Replacing the long-range repulsion in a 12-dot piece of the triangular lattice by a short-range lower bound

The dots, with one orbital each, lie on a triangular grid:

   1
 2   3   4   5
   6   7   8   9  10
        11      12

The 20 nearest-neighbour bonds are 1–2–3–4–5, 6–7–8–9–10, 1–3, 2–6, 3–6, 3–7, 4–7, 4–8, 5–8, 5–9, 7–11, 8–11, 9–12 and 10–12. The Hamiltonian is H = −t Σ hᵢⱼ + U Σ nᵢ↑nᵢ↓ + Σ Vᵢⱼnᵢnⱼ, where hᵢⱼ = Σσ (c†ᵢσ cⱼσ + h.c.) hops along a bond. Here t = 1 and U = 12, so energies are in units of t. The last sum has each pair of dots once. At r spacings apart, Vᵢⱼ is 3/r rounded to 0.01.

E₀ is the lowest energy of this finite extended Hubbard model with three electrons. How much of the repulsion can a short-range model keep, while staying below it as an operator?

Bounds are rounded outwards (lower ones down, upper ones up), and the uniform repulsion W is rounded down. Errors come from the printed numbers.

Up to one-body terms the repulsion is ½Σᵢⱼ Vᵢⱼnᵢnⱼ, with Vᵢᵢ = U. Some of its rows are:
dot 1: 12.00, 3.00, 3.00, 1.73, 1.13, 1.73, 1.50, 1.13, 0.87, 0.69, 1.00, 0.69
dot 2: 3.00, 12.00, 3.00, 1.50, 1.00, 3.00, 1.73, 1.13, 0.83, 0.65, 1.13, 0.69
dot 3: 3.00, 3.00, 12.00, 3.00, 1.50, 3.00, 3.00, 1.73, 1.13, 0.83, 1.50, 0.87
dot 4: 1.73, 1.50, 3.00, 12.00, 3.00, 1.73, 3.00, 3.00, 1.73, 1.13, 1.73, 1.13
dot 5: 1.13, 1.00, 1.50, 3.00, 12.00, 1.13, 1.73, 3.00, 3.00, 1.73, 1.50, 1.50
dot 6: 1.73, 3.00, 3.00, 1.73, 1.13, 12.00, 3.00, 1.50, 1.00, 0.75, 1.73, 0.83

Put xᵢ = nᵢ − ρᵢ, with ρ = (0.19, 0.31, 0.31, 0.23, 0.14, 0.22, 0.28, 0.25, 0.28, 0.35, 0.12, 0.32) rounded from the density of H's numerical ground state, so that Σxᵢ = 0; all eigenvalues below are on such neutral vectors. If V − W is positive semidefinite on them, dropping ½x·(V − W)x can only lower the energy. This is Onsager's argument, and it leaves the repulsion W and a one-body potential. The simpler model's ground state, tried in the full H, also gives an upper bound. A uniform on-site W can be as large as V's least eigenvalue, 7.857, whose charge pattern is (0.09, 0.07, −0.42, 0.49, −0.27, 0.07, 0.07, −0.45, 0.48, −0.13, 0.12, −0.13). With W = 7.85, the dropped term's mean in H's numerical ground state is spread over V's eigenvectors as follows.

eigenvalue v | ⟨x²⟩ along it | ½(v − 7.85)⟨x²⟩
7.857 | 0.2536 | 0.001
7.985 | 0.2482 | 0.017
8.277 | 0.2394 | 0.051
8.519 | 0.2292 | 0.077
8.690 | 0.2320 | 0.097
8.984 | 0.3237 | 0.184
9.795 | 0.2210 | 0.215
10.150 | 0.1832 | 0.211
11.629 | 0.1528 | 0.289
13.321 | 0.0980 | 0.268
17.001 | 0.0511 | 0.234

A small semidefinite program then chooses, for each of three ranges, a W that is positive semidefinite on neutral vectors and makes that mean nearly least, and V − W ⪰ 0 is checked exactly after rounding. The longest-ranged W is not shown. The table has each entry where some W isn't 0.

dot or pair | V | W on-site | W up to one bond
1 | 12.00 | 8.56 | 10.07
2 | 12.00 | 8.39 | 10.19
3 | 12.00 | 8.03 | 9.89
4 | 12.00 | 7.33 | 9.46
5 | 12.00 | 8.23 | 9.45
6 | 12.00 | 7.78 | 9.71
7 | 12.00 | 7.69 | 9.64
8 | 12.00 | 7.84 | 9.32
9 | 12.00 | 7.63 | 9.60
10 | 12.00 | 9.00 | 10.42
11 | 12.00 | 8.89 | 9.66
12 | 12.00 | 8.69 | 10.22
1–2 | 3.00 | 0 | 1.34
1–3 | 3.00 | 0 | 1.21
2–3 | 3.00 | 0 | 1.21
2–6 | 3.00 | 0 | 1.12
3–4 | 3.00 | 0 | 0.99
3–6 | 3.00 | 0 | 1.02
3–7 | 3.00 | 0 | 0.93
4–5 | 3.00 | 0 | 0.88
4–7 | 3.00 | 0 | 0.88
4–8 | 3.00 | 0 | 0.79
5–8 | 3.00 | 0 | 0.77
5–9 | 3.00 | 0 | 0.77
6–7 | 3.00 | 0 | 0.97
7–8 | 3.00 | 0 | 0.87
7–11 | 3.00 | 0 | 1.06
8–9 | 3.00 | 0 | 0.84
8–11 | 3.00 | 0 | 0.78
9–10 | 3.00 | 0 | 1.15
9–12 | 3.00 | 0 | 1.11
10–12 | 3.00 | 0 | 1.51

Each interacting model's energy is certified by Cholesky factorization in every spin sector, in about 0.08 s. The best determinant found gives −4.198, which is 0.374 above the last row's upper bound. Errors are measured from that bound, as shares of this correlation energy.

W | largest eigenvalue of V − W | dropped term's mean in H's state | Σ⟨nᵢ↑nᵢ↓⟩ in the simpler model | E₀ ≥ | E₀ ≤ | lower bound's error
none (Hartree) | 17.00 | 10.404 | 0.19 | −16.265 | −2.292 | 3126%
uniform on-site | 9.15 | 1.644 | 0.04 | −6.376 | −4.332 | 482%
on-site | 8.76 | 1.300 | 0.04 | −6.042 | −4.320 | 393%
up to one bond | 4.16 | 0.388 | 0.02 | −4.977 | −4.553 | 108%
up to two bonds | 0.66 | 0.093 | 0.02 | −4.667 | −4.570 | 25%
all of V | 0.00 | 0.000 | 0.02 | −4.573 | −4.572 | –

Cutting V off in the fluctuations x, while keeping the one-body potential, isn't safe. Taking U alone or U and the bonds' Vᵢⱼ as W leaves least eigenvalues of −4.14 and −4.86 in V − W, and gives energies of about −1.670 and −4.324, both above E₀.